Raising a 2-RDM bound without knowing the answer: 6 electrons in 6 orbitals of phenylacetylene

Phenylacetylene (C₈H₆, SMILES C#Cc1ccccc1, with its heavy atoms numbered from the left). Bond lengths in Å: C4–C5, C7–C8 1.38; C5–C6, C6–C7, C3–C8 1.39. We keep 6 electrons in 6 localized RHF/6-31G orbitals, and freeze the other 48. Filled in the mean field: 1 = σ(C7–C8), 2 = π(C4–C5–C6), 3 = π(C6–C7–C8). Empty: 4 = π*(C5–C6–C7), 5 = π*(C3–C8–C7), 6 = σ*(C7–C8).

H = Σ h_pq E_pq + ½ Σ (pq|rs)(E_pq E_rs − δ_qr E_ps), where E_pq = a_p†a_q + b_p†b_q, and a and b annihilate up and down electrons. Our bounds are for this finite model, defined by these rounded integrals, with h_pq = h_qp, (pq|rs) = (qp|rs) = (rs|pq) and all others zero. Repulsion integrals under 12 were replaced by their mean field. All energies are in millihartree.
h11 = −2882, h22 = −1731, h33 = −2101, h44 = −1582, h55 = −1678, h66 = −1666, h16 = −71, h23 = −45, h24 = 68, h25 = −79, h34 = −134, h35 = −34, h45 = −102
(11|11) = 743, (11|22) = 231, (11|33) = 437, (11|44) = 317, (11|55) = 453, (11|66) = 675, (22|22) = 389, (22|33) = 254, (22|44) = 344, (22|55) = 234, (22|66) = 229, (33|33) = 389, (33|44) = 344, (33|55) = 349, (33|66) = 430, (44|44) = 433, (44|55) = 272, (44|66) = 319, (55|55) = 434, (55|66) = 461, (66|66) = 666
(13|13) = 41, (14|14) = 12, (15|15) = 20, (16|16) = 150, (23|23) = 29, (24|24) = 67, (25|25) = 24, (34|34) = 67, (35|35) = 70, (36|36) = 19, (45|45) = 36, (56|56) = 31
(11|23) = −20, (11|24) = −25, (11|25) = 49, (11|34) = 86, (11|45) = 63, (22|23) = 15, (22|24) = 35, (22|25) = −40, (22|34) = −39, (22|45) = −23, (33|16) = 35, (33|23) = 15, (33|24) = −39, (33|25) = 21, (33|34) = 35, (33|35) = 34, (33|45) = 53, (44|16) = 49, (44|23) = 51, (44|24) = −38, (44|25) = −22, (44|34) = −38, (44|35) = 44, (44|45) = 22, (55|16) = −43, (55|23) = −24, (55|25) = 44, (55|34) = 45, (55|35) = −38, (55|45) = 22, (66|23) = −17, (66|24) = −26, (66|25) = 50, (66|34) = 82, (66|45) = 67
(13|14) = 20, (13|46) = 14, (13|56) = 31, (14|56) = 14, (15|36) = 17, (15|56) = −12, (16|23) = 20, (16|25) = −20, (16|34) = 26, (16|35) = 78, (16|45) = 32, (23|24) = −24, (23|34) = −24, (23|35) = 20, (24|25) = −17, (24|34) = 20, (24|45) = −22, (25|34) = 13, (25|35) = −17, (34|35) = 19, (34|45) = 27, (35|45) = 28

We want a good lower bound on the energy E of the lowest singlet, and will compare with a trial state only at the end. The variational 2-RDM (two-electron reduced density matrix) lower bound, or bootstrap, is a semidefinite program. Its unknowns are the one- and two-body moments (expectation values), and it minimizes ⟨H⟩ under conditions that the true state meets. The moments that it finds, the minimizer, need not be those of any state. They can be taken real, and averaged over spin rotations and the changes of orbitals' signs that leave H unchanged. We start with the sum rules ⟨N⟩ = 6, ⟨E_pq N⟩ = 6⟨E_pq⟩ and ⟨S²⟩ = 0, and with ⟨O†O⟩ ≥ 0 for every O that removes two electrons (the P condition), adds two (Q) or moves one (G). At each step we try further conditions, going on to larger ones, up to a limit, if none gains much. We shortlist them by their results, and from that list keep the cheapest that gains at least nine tenths as much as the best.

For orbital 1, say, α1 = a1†a1, β1 = b1†b1, α1′ = 1 − α1, n1 = E11, m1 = 2 − n1, S1 is its spin, and z1, s1 and d1 project on zero, single and double occupation. Numbers are computed in floating point unless they are called proved. Proved bounds are rounded outwards. Unproved energies and gains can be off by 1 in their last digit, as we round them so that they add up. Working uses the printed numbers, an expectation value given without working uses the unrounded moments, and a 0 may be a small number rounded.

Step 1. P, Q and G give −8404.743. We show a few of the moments, rounded, in units of 10⁻⁴.
moment | meaning | minimizer
m3 | holes in π(C6–C7–C8) | 334
n5 | electrons in π*(C3–C8–C7) | 320
n4 | electrons in π*(C5–C6–C7) | 313
m2n4 | holes in π(C4–C5–C6) times electrons in π*(C5–C6–C7) | 458
m3n5 | holes in π(C6–C7–C8) times electrons in π*(C3–C8–C7) | 421
m3n4 | holes in π(C6–C7–C8) times electrons in π*(C5–C6–C7) | 339
S2·S5 | spin correlation of π(C4–C5–C6) and π*(C3–C8–C7) | −48
S1·S6 | spin correlation of σ(C7–C8) and σ*(C7–C8) | −44
S3·S5 | spin correlation of π(C6–C7–C8) and π*(C3–C8–C7) | −35
E42² | a pair from π(C4–C5–C6) to π*(C5–C6–C7) | −1705
E61E53 | electrons from σ(C7–C8) to σ*(C7–C8) and from π(C6–C7–C8) to π*(C3–C8–C7) | −1480
E43² | a pair from π(C6–C7–C8) to π*(C5–C6–C7) | −1375

Erdahl's T1 condition is ⟨O†O + OO†⟩ ≥ 0 for any sum O of products of three annihilators. The three-body terms cancel. T2 is like T1, but for products of a creator followed by two annihilators. The negative eigenvalues of the whole T1 matrix, over spin orbitals, add up to −935 in those units, with most weight on products of the orbitals 234 (12%), 156 (9%), 346 (5%) and 224 (4%). Those of T2 add up to −4465, led by 5†24 (4%), 4†24 (3%), 3†16 (3%) and 5†34 (3%).

To find the numbered tests, we scan thousands of simple inequalities at the minimizer, and pick a few that it breaks, favouring short ones with a large estimated gain.

(1) This tests the amplitude for moving a pair from σ(C7–C8) to π(C6–C7–C8) with the T2 operators u = b3†a1a6 and v = b1†a3a6, writing (u,v) for ⟨u†v + vu†⟩.
(u,u) = ⟨α1β3′α6 + α1′β3α6′⟩ = ⟨½ m1 − ¼ m1m3 − ¼ m1n6 + ¼ m3n6 + ⅓ S1·S3 + ⅓ S1·S6 + ⅓ S3·S6⟩ = ½(154) − ¼(147) − ¼(242) + ¼(125) + ⅓(−27) + ⅓(−44) + ⅓(14) = −8, which is already impossible
(v,v) = ⟨β1′α3α6 + β1α3′α6′⟩ = ⟨½ m3 − ¼ m1m3 + ¼ m1n6 − ¼ m3n6 + ⅓ S1·S3 + ⅓ S1·S6 + ⅓ S3·S6⟩ = ½(334) − ¼(147) + ¼(242) − ¼(125) + ⅓(−27) + ⅓(−44) + ⅓(14) = 140.5
(u,v) = ⟨−a3†b3†b1a1⟩ = ⟨−½ E31²⟩ = −½(75) = −37.5
For O = 5u + v, (O,O) = 25(−8) + 140.5 + 10(−37.5) = −434.5, which is impossible.

(2) An odd number of electrons in σ(C7–C8), π*(C3–C8–C7) and σ*(C7–C8) leaves a net spin. With Y = m1 − n5 − n6 + 1 and T = S1 + S5 + S6, Y + 2Tz is odd, so its square is at least 1, and averaging over rotations gives 3Y² + 4T² ≥ 3.
⟨Y²⟩ = ⟨1 + 3 m1 − n5 − n6 + 2 z1 + 2 d5 + 2 d6 − 2 m1n5 − 2 m1n6 + 2 n5n6⟩ = 10000 + 3(154) − 320 − 154 + 2(45) + 2(85) + 2(45) − 2(154) − 2(242) + 2(122) = 9790
⟨T²⟩ = ⟨¾ s1 + ¾ s5 + ¾ s6 + 2 S1·S5 + 2 S1·S6 + 2 S5·S6⟩ = ¾(63) + ¾(151) + ¾(65) + 2(16) + 2(−44) + 2(−33) ≈ 87
⟨3Y² + 4T² − 3⟩ = 3(9790) + 4(87) − 30000 = −282, which is impossible.

(3) The spin of σ*(C7–C8) can't pair fully with σ(C7–C8) and π*(C3–C8–C7) at once. They have spin j ≤ 1, and its product with a spin ½ is at least −(j + 1)/2. So S6·(S1 + S5) ≥ −s6.
⟨s6 + S1·S6 + S5·S6⟩ = 65 + (−44) + (−33) = −12, which is impossible.

Braces limit O to some orbitals. Three sets in braces give the orbitals for each of O's three factors. Doublet or quartet limits O to that spin. We can ask that a few orbitals have a positive reduced density matrix, with only the electron numbers and spins that the other orbitals can complete. Its higher moments are new unknowns, shared with any other condition on those orbitals.
A condition's cost is its number of Lagrange multipliers: one for an equation or inequality, and r(r + 1)/2 for each spin block with r rows, which makes 2034 for P, Q and G. Its least eigenvalue is that of its matrix at the current minimizer, in the moments' units, with a row for each distinct product of operators. Its gain is the rise in the bound when we add it and solve again. A density matrix has a row for each allowed state. Higher moments are chosen to make the least eigenvalue as large as possible, even where kept conditions share them.
To search for good orbitals for a type of condition, we estimate the gains of many choices, solve with up to three of the most promising, and list the best. Other candidates may just take the orbitals of a numbered test. In all we solve with 15 conditions, and list 9.
condition | cost | least eigenvalue | gain
(3) alone | 1 | – | 0.042
(2) for every choice of orbitals | 20 | – | 0.184
T1 on {2,3,4} | 37 | −21 | 0.497
T2 on {1,2} | 39 | 29 | 0.000
T2 on {1,3}†{6}{1,3} | 46 | −17 | 0.284
doublet T2 on {4,5}†{2}{2,4,5} | 55 | −19 | 0.105
density matrix of {1,5,6} | 105 | −0.75 | 0.794
(1) for every choice of orbitals | 120 | – | 0.155
T2 on {2,3,4,5}†{4}{2,3} | 172 | −26 | 0.539
We keep the density matrix of {1,5,6}, and the bound rises to −8403.949.

Step 2. From here on we mostly pick moments that have changed a lot, or that a test below depends on.
moment | meaning | last minimizer | minimizer
n6 | electrons in σ*(C7–C8) | 154 | 149
S2·S6 | spin correlation of π(C4–C5–C6) and σ*(C7–C8) | 15 | −2
S5·S6 | spin correlation of π*(C3–C8–C7) and σ*(C7–C8) | −33 | −10
E53² | a pair from π(C6–C7–C8) to π*(C3–C8–C7) | −1349 | −1531
E52E34 | electrons from π(C4–C5–C6) to π*(C3–C8–C7) and from π*(C5–C6–C7) to π(C6–C7–C8) | 32 | 9

The negative eigenvalues of T1 add up to −901, led by 234 (7%), 345 (6%), 146 (5%) and 135 (5%). Those of T2 add up to −4400, led by 5†24 (3%), 4†35 (3%), 4†24 (3%) and 3†24 (3%).

(4) This tests the amplitude for moving a pair from σ(C7–C8) to π(C6–C7–C8) with the T1 operators u = a1b1a6 and v = a3b3a6.
(u,u) = ⟨α1β1α6 + α1′β1′α6′⟩ = ⟨½ n6 + z1 − ½ m1n6⟩ = ½(149) + 44 − ½(231) = 3
(v,v) = ⟨α3β3α6 + α3′β3′α6′⟩ = ⟨½ n6 + z3 − ½ m3n6⟩ = ½(149) + 115 − ½(108) = 135.5
(u,v) = ⟨a3†b3†b1a1⟩ = ⟨½ E31²⟩ = ½(67) = 33.5
For O = 6u − v, (O,O) = 36(3) + 135.5 − 12(33.5) = −158.5, which is impossible.

(5) This tests the amplitude for moving two electrons from π(C6–C7–C8) and π*(C5–C6–C7) to π(C4–C5–C6) and π*(C3–C8–C7) with the T2 operators u = b4†a2a4, v = b4†a3a5 and w = b5†a3a4.
(u,u) = ⟨α2α4β4′ + α2′α4′β4⟩ = ⟨½ n4 − d4 + ⅔ S2·S4⟩ = ½(316) − 141 + ⅔(−7) ≈ 12.3
(v,v) = ⟨α3β4′α5 + α3′β4α5′⟩ = ⟨½ n5 + ¼ m3n4 − ¼ m3n5 − ¼ n4n5 + ⅓ S3·S4 + ⅓ S3·S5 + ⅓ S4·S5⟩ = ½(313) + ¼(316) − ¼(453) − ¼(209) + ⅓(−14) + ⅓(−38) + ⅓(−11) = 49
(w,w) = ⟨α3α4β5′ + α3′α4′β5⟩ = ⟨½ n4 − ¼ m3n4 + ¼ m3n5 − ¼ n4n5 + ⅓ S3·S4 + ⅓ S3·S5 + ⅓ S4·S5⟩ = ½(316) − ¼(316) + ¼(453) − ¼(209) + ⅓(−14) + ⅓(−38) + ⅓(−11) = 119
(u,v) = ⟨a3†a5†a4a2⟩ = ⟨⅙ E32E54 − ⅙ E52E34⟩ = ⅙(31) − ⅙(9) ≈ 3.7
(u,w) = ⟨−a2†b5†b4a3⟩ = ⟨−⅓ E23E54 − ⅙ E53E24⟩ = −⅓(−104) − ⅙(−62) = 45
(v,w) = ⟨−a5†b5†b4a4⟩ = ⟨−½ E54²⟩ = −½(82) = −41
For O = 2u − v − w, (O,O) = 4(12.3) + 49 + 119 − 4(3.7) − 4(45) + 2(−41) ≈ −60, which is impossible.

We solve with 15 conditions, and list 9.
condition | cost | least eigenvalue | gain
(5) alone | 1 | – | 0.118
(4) alone | 1 | – | 0.121
T1 on {2,3,4} | 37 | −16 | 0.239
T2 on {1,4} | 39 | −1.5 | 0.000
density matrix of {1,3,6} | 105 | −0.95 | 0.356
T2 on {4,5}†{2,3}{4,5} | 172 | −16 | 0.305
T2 on {2,3,4,5}†{4}{2,3} | 172 | −17 | 0.304
T2 on {3,4}†{2,4}{3,4,5} | 308 | −24 | 0.510
doublet T2 on {3,4}†{2,4,5}{3,4,5} | 406 | −33 | 0.379
We keep T2 on {3,4}†{2,4}{3,4,5}, and the bound rises to −8403.439.

Step 3.
moment | meaning | last minimizer | minimizer
m1m2 | holes in σ(C7–C8) times holes in π(C4–C5–C6) | 113 | 52
n4n5 | electrons in π*(C5–C6–C7) times electrons in π*(C3–C8–C7) | 209 | 155
S1·S4 | spin correlation of σ(C7–C8) and π*(C5–C6–C7) | 13 | −1
S3·S6 | spin correlation of π(C6–C7–C8) and σ*(C7–C8) | 14 | 18
E52² | a pair from π(C4–C5–C6) to π*(C3–C8–C7) | −237 | −472

The negative eigenvalues of T1 add up to −726, led by 345 (9%), 234 (7%), 156 (6%) and 126 (6%). Those of T2 add up to −3108, led by 5†24 (3%), 2†35 (3%), 3†35 (3%) and 3†16 (3%).

(6) This tests the amplitude for moving a pair from σ(C7–C8) to π(C6–C7–C8) with the T2 operators u = a3†a1a6, v = b3†a1b6 and w = b1†b3a6.
(u,u) = ⟨α1α3′α6 + α1′α3α6′⟩ = ⟨½ m1 − ¼ m1m3 − ¼ m1n6 + ¼ m3n6 − ⅓ S1·S3 + ⅓ S1·S6 − ⅓ S3·S6⟩ = −1, which is already impossible
(v,v) = ⟨α1β3′β6 + α1′β3β6′⟩ = ⟨½ m1 − ¼ m1m3 − ¼ m1n6 + ¼ m3n6 + ⅓ S1·S3 − ⅓ S1·S6 − ⅓ S3·S6⟩ = 20
(w,w) = ⟨β1′β3α6 + β1β3′α6′⟩ = ⟨½ m3 − ¼ m1m3 + ¼ m1n6 − ¼ m3n6 − ⅓ S1·S3 + ⅓ S1·S6 − ⅓ S3·S6⟩ = 139
(u,v) = ⟨a3†b6†b3a6⟩ = ⟨−⅔ S3·S6⟩ = −12
(u,w) = ⟨a3†b3†b1a1⟩ = ⟨½ E31²⟩ = 30
(v,w) = 0
For O = 7u + 2v − w, (O,O) = 49(−1) + 4(20) + 139 + 28(−12) − 14(30) − 4(0) = −586, which is impossible.

(7) This tests the amplitude for moving two electrons from π(C6–C7–C8) and π*(C5–C6–C7) to π(C4–C5–C6) and π*(C3–C8–C7) with the T1 operators u = a3b4a5, v = a2a3b4, w = a2a4b4 and x = a2a5b5.
(u,u) = ⟨α3β4α5 + α3′β4′α5′⟩ = ⟨½ m3 − ¼ m3n4 − ¼ m3n5 + ¼ n4n5 − ⅓ S3·S4 + ⅓ S3·S5 − ⅓ S4·S5⟩ = 16
(v,v) = ⟨α2α3β4 + α2′α3′β4′⟩ = ⟨½ n4 + ¼ m2m3 − ¼ m2n4 − ¼ m3n4 + ⅓ S2·S3 − ⅓ S2·S4 − ⅓ S3·S4⟩ = 14
(w,w) = ⟨α2α4β4 + α2′α4′β4′⟩ = ⟨½ m2 + d4 − ½ m2n4⟩ = 57
(x,x) = ⟨α2α5β5 + α2′α5′β5′⟩ = ⟨½ m2 + d5 − ½ m2n5⟩ = 137
(u,v) = ⟨−a5†a2α3′ + a5†a2β4⟩ = ⟨−⅙ E52m3 + ⅓ E52n4 − ⅙ E53E32 + ⅙ E42E54⟩ = −2
(u,w) = ⟨−a3†a5†a4a2⟩ = ⟨−⅙ E32E54 + ⅙ E52E34⟩ = −1
(u,x) = ⟨−a2†b5†b4a3⟩ = ⟨−⅓ E23E54 − ⅙ E53E24⟩ = 51
(v,w) = ⟨−a4†a3α2′ + a4†a3β4⟩ = ⟨½ E43n4 − ⅙ E43m2 − ⅙ E42E23⟩ = 9
(v,x) = ⟨a5†b5†b4a3⟩ = ⟨½ E53E54⟩ = −17
(w,x) = ⟨a5†b5†b4a4⟩ = ⟨½ E54²⟩ = 44
For O = 2u − v + w − x, (O,O) = 4(16) + 14 + 57 + 137 − 4(−2) + 4(−1) − 4(51) − 2(9) + 2(−17) − 2(44) = −68, which is impossible.

We solve with 16 conditions, and list 8.
condition | cost | least eigenvalue | gain
(6) with any coefficients | 6 | −12 | 0.128
T2 on {1,3}†{6}{1,3} | 46 | −15 | 0.138
T1 on {2,5}{4,5}{2,3,4} | 130 | −18 | 0.558
T2 on {2,3}†{2,3}{4,5} | 172 | −17 | 0.124
T1 on {2,3,4,5} | 220 | −25 | 1.025
density matrices of {1,3,6}, {2,3,4} and {2,4,5} | 315 | −2.0 | 1.059
T2 on {1,3,6} | 423 | −15 | 0.158
doublet T2 on {2,3,4,5}†{2,3,4}{2,3,4} | 666 | −21 | 0.305
We keep T1 on {2,3,4,5}, and the bound rises to −8402.414.

Step 4.
moment | meaning | last minimizer | minimizer
n6 | electrons in σ*(C7–C8) | 150 | 146
m2m3 | holes in π(C4–C5–C6) times holes in π(C6–C7–C8) | 158 | 74
m3n6 | holes in π(C6–C7–C8) times electrons in σ*(C7–C8) | 116 | 101
n4n5 | electrons in π*(C5–C6–C7) times electrons in π*(C3–C8–C7) | 155 | 77
E52² | a pair from π(C4–C5–C6) to π*(C3–C8–C7) | −472 | −580

The negative eigenvalues of T1 add up to −534, led by 156 (8%), 145 (8%), 236 (7%) and 346 (6%). Those of T2 add up to −2149, led by 3†16 (4%), 3†15 (4%), 6†16 (3%) and 2†15 (3%).

(8) This tests the amplitude for moving a pair from σ(C7–C8) to π(C6–C7–C8) with the T1 operators u = a1b1a6, v = a1a3b5 and w = a3b3a6.
(u,u) = ⟨α1β1α6 + α1′β1′α6′⟩ = ⟨½ n6 + z1 − ½ m1n6⟩ = ½(146) + 44 − ½(228) = 3
(v,v) = ⟨α1α3β5 + α1′α3′β5′⟩ = ⟨½ n5 + ¼ m1m3 − ¼ m1n5 − ¼ m3n5 + ⅓ S1·S3 − ⅓ S1·S5 − ⅓ S3·S5⟩ = ½(283) + ¼(103) − ¼(130) − ¼(362) + ⅓(−17) − ⅓(5) − ⅓(−38) ≈ 50
(w,w) = ⟨α3β3α6 + α3′β3′α6′⟩ = ⟨½ n6 + z3 − ½ m3n6⟩ = ½(146) + 103 − ½(101) = 125.5
(u,v) = ⟨−a6†b1†b5a3⟩ = ⟨−⅙ E13E65 − ⅓ E63E15⟩ = −⅙(−41) − ⅓(−24) ≈ 14.8
(u,w) = ⟨a3†b3†b1a1⟩ = ⟨½ E31²⟩ = ½(64) = 32
(v,w) = ⟨a6†b3†b5a1⟩ = ⟨⅙ E31E65 + ⅓ E61E35⟩ = ⅙(−162) + ⅓(208) ≈ 42
For O = 7u − v − w, (O,O) = 49(3) + 50 + 125.5 − 14(14.8) − 14(32) + 2(42) ≈ −249, which is impossible.

(9) This tests the amplitude for moving two electrons from π(C6–C7–C8) and π*(C3–C8–C7) to σ(C7–C8) and σ*(C7–C8) with the T2 operators u = a3†a1a6, v = b1†a1b5, w = b5†a6b6 and x = b6†b4a6.
(u,u) = ⟨α1α3′α6 + α1′α3α6′⟩ = ⟨½ m1 − ¼ m1m3 − ¼ m1n6 + ¼ m3n6 − ⅓ S1·S3 + ⅓ S1·S6 − ⅓ S3·S6⟩ = 3
(v,v) = ⟨α1β1′β5 + α1′β1β5′⟩ = ⟨½ m1 − z1 − ⅔ S1·S5⟩ = 27
(w,w) = ⟨β5′α6β6 + β5α6′β6′⟩ = ⟨½ n5 + d6 − ½ n5n6⟩ = 123
(x,x) = ⟨β4α6β6′ + β4′α6′β6⟩ = ⟨½ n6 − d6 − ⅔ S4·S6⟩ = 27
(u,v) = ⟨a6†b1†b5a3⟩ = ⟨⅙ E13E65 + ⅓ E63E15⟩ = −15
(u,w) = ⟨−a3†b6†b5a1⟩ = ⟨−⅓ E31E65 − ⅙ E61E35⟩ = 19
(u,x) = ⟨a1†b6†b4a3⟩ = ⟨⅓ E13E64 + ⅙ E63E14⟩ = −8
(v,w) = 0
(v,x) = 0
(w,x) = 0
For O = 5u + 2v − w + x, (O,O) = 25(3) + 4(27) + 123 + 27 + 20(−15) − 10(19) + 10(−8) − 4(0) + 4(0) − 2(0) = −237, which is impossible.

We solve with 16 conditions, and list 9.
condition | cost | least eigenvalue | gain
(8) with any coefficients | 6 | −5.3 | 0.148
(9) with any coefficients | 10 | −7.7 | 0.138
density matrices of {1,2,6}, {1,3,6} and {1,4,6} | 315 | −0.61 | 0.360
density matrices of {1,3,6}, {2,3,4} and {2,4,5} | 315 | −0.61 | 0.410
T2 on {1,3,6} | 423 | −7.8 | 0.180
doublet T2 on {1,3,4,5}†{1,3,6}{1,3,6} | 666 | −10 | 0.388
density matrix of {1,3,5,6} | 860 | −0.60 | 0.876
T1 on {1,3,4,5,6} | 875 | −14 | 0.645
T2 on {1,3,4,5,6}†{1,3}{5,6} | 1030 | −11 | 0.466
We keep the density matrix of {1,3,5,6}, and the bound rises to −8401.538.

Step 5.
moment | meaning | last minimizer | minimizer
n5n6 | electrons in π*(C3–C8–C7) times electrons in σ*(C7–C8) | 123 | 66
S1·S2 | spin correlation of σ(C7–C8) and π(C4–C5–C6) | 14 | 2
S5·S6 | spin correlation of π*(C3–C8–C7) and σ*(C7–C8) | −7 | −20
E31² | a pair from σ(C7–C8) to π(C6–C7–C8) | 64 | 43
E53² | a pair from π(C6–C7–C8) to π*(C3–C8–C7) | −1441 | −1458

The negative eigenvalues of T1 add up to −206, led by 136 (10%), 245 (7%), 345 (6%) and 146 (6%). Those of T2 add up to −749, led by 4†16 (4%), 6†16 (4%), 1†24 (3%) and 3†16 (3%).

T2′ extends T2 by letting each of its two squares add its own single annihilators, on any of the same orbitals, to O.
We solve with 18 conditions, and list 10.
condition | cost | least eigenvalue | gain
T2 on {2,3,4,5}†{1,6}{1,6} | 146 | −7.0 | 0.020
density matrices of {1,2,3}, {1,2,4} and {2,3,5} | 315 | −0.01 | 0.009
doublet T2 on {1,6}†{2,4,5}{3,4,5} | 406 | −8.8 | 0.055
T2 on {2,3,5} | 423 | −0.06 | 0.000
T1 on {1,3,4,5,6} | 875 | −10 | 0.121
density matrices of {1,4,5,6} and {2,3,4,5} | 1720 | −0.16 | 0.344
all of T1 | 2695 | −15 | 0.333
T2′ on {1,3,4,5,6}†{1,6}{1,4,5,6} | 2810 | −6.9 | 0.077
T2 on {1,2,3,4,5,6}†{1,6}{1,3,4,6} | 3093 | −9.5 | 0.071
quartet T2 | 4095 | −11 | 0.302
We keep the density matrices of {1,4,5,6} and {2,3,4,5}, and the bound rises to −8401.194.

We stop here, as the conditions' gains have become small next to their total so far.

How much is still missing? The bound has risen by 3.549, while the sum of T2's negative eigenvalues, in units of 10⁻⁴, has gone from −4465 to −274. But that sum can't see what T2 itself misses, so a small one doesn't mean a small gap. To know, we need an upper bound.
A configuration lists the number of electrons in each orbital. The upper bound comes from a trial state, here the lowest singlet eigenvector, at −8400.738. Its main configurations, with their weights rounded down, are 222000 96.5%, 202200 0.62%, 121011 0.52%, 220020 0.50%, 220200 0.34%, 022002 0.33%. So the gap was 4.005 and is now 0.456, with 89% of it closed.

These five additions cost 3213. Leaving out each addition in turn would lose 0.000, 0.000, 0.000, 0.506 and 0.344. So T2 on {3,4}†{2,4}{3,4,5}, for one, could now be dropped. For comparison, P, Q and G would leave 0.567 with all of T1 at a cost of 2695, or 0.094 with all of T2′ at a cost of 30201.

For the conditions that we kept, the Lagrange multipliers write H as a constant plus terms with nonnegative expectation values (a sum-of-squares certificate, too long to print). Rounding them and the trial state, checking in exact arithmetic and rounding the result outwards proves −8401.195 ≤ E ≤ −8400.737.
Evaluating the certificate in the trial state shows where the remaining gap is, rounded so as to add up: 0.024 in P, 0.025 in Q, 0.332 in G, 0.020 in the density matrix of {1,3,5,6} and 0.055 in the density matrices of {1,4,5,6} and {2,3,4,5}. The other conditions have under 0.001 each.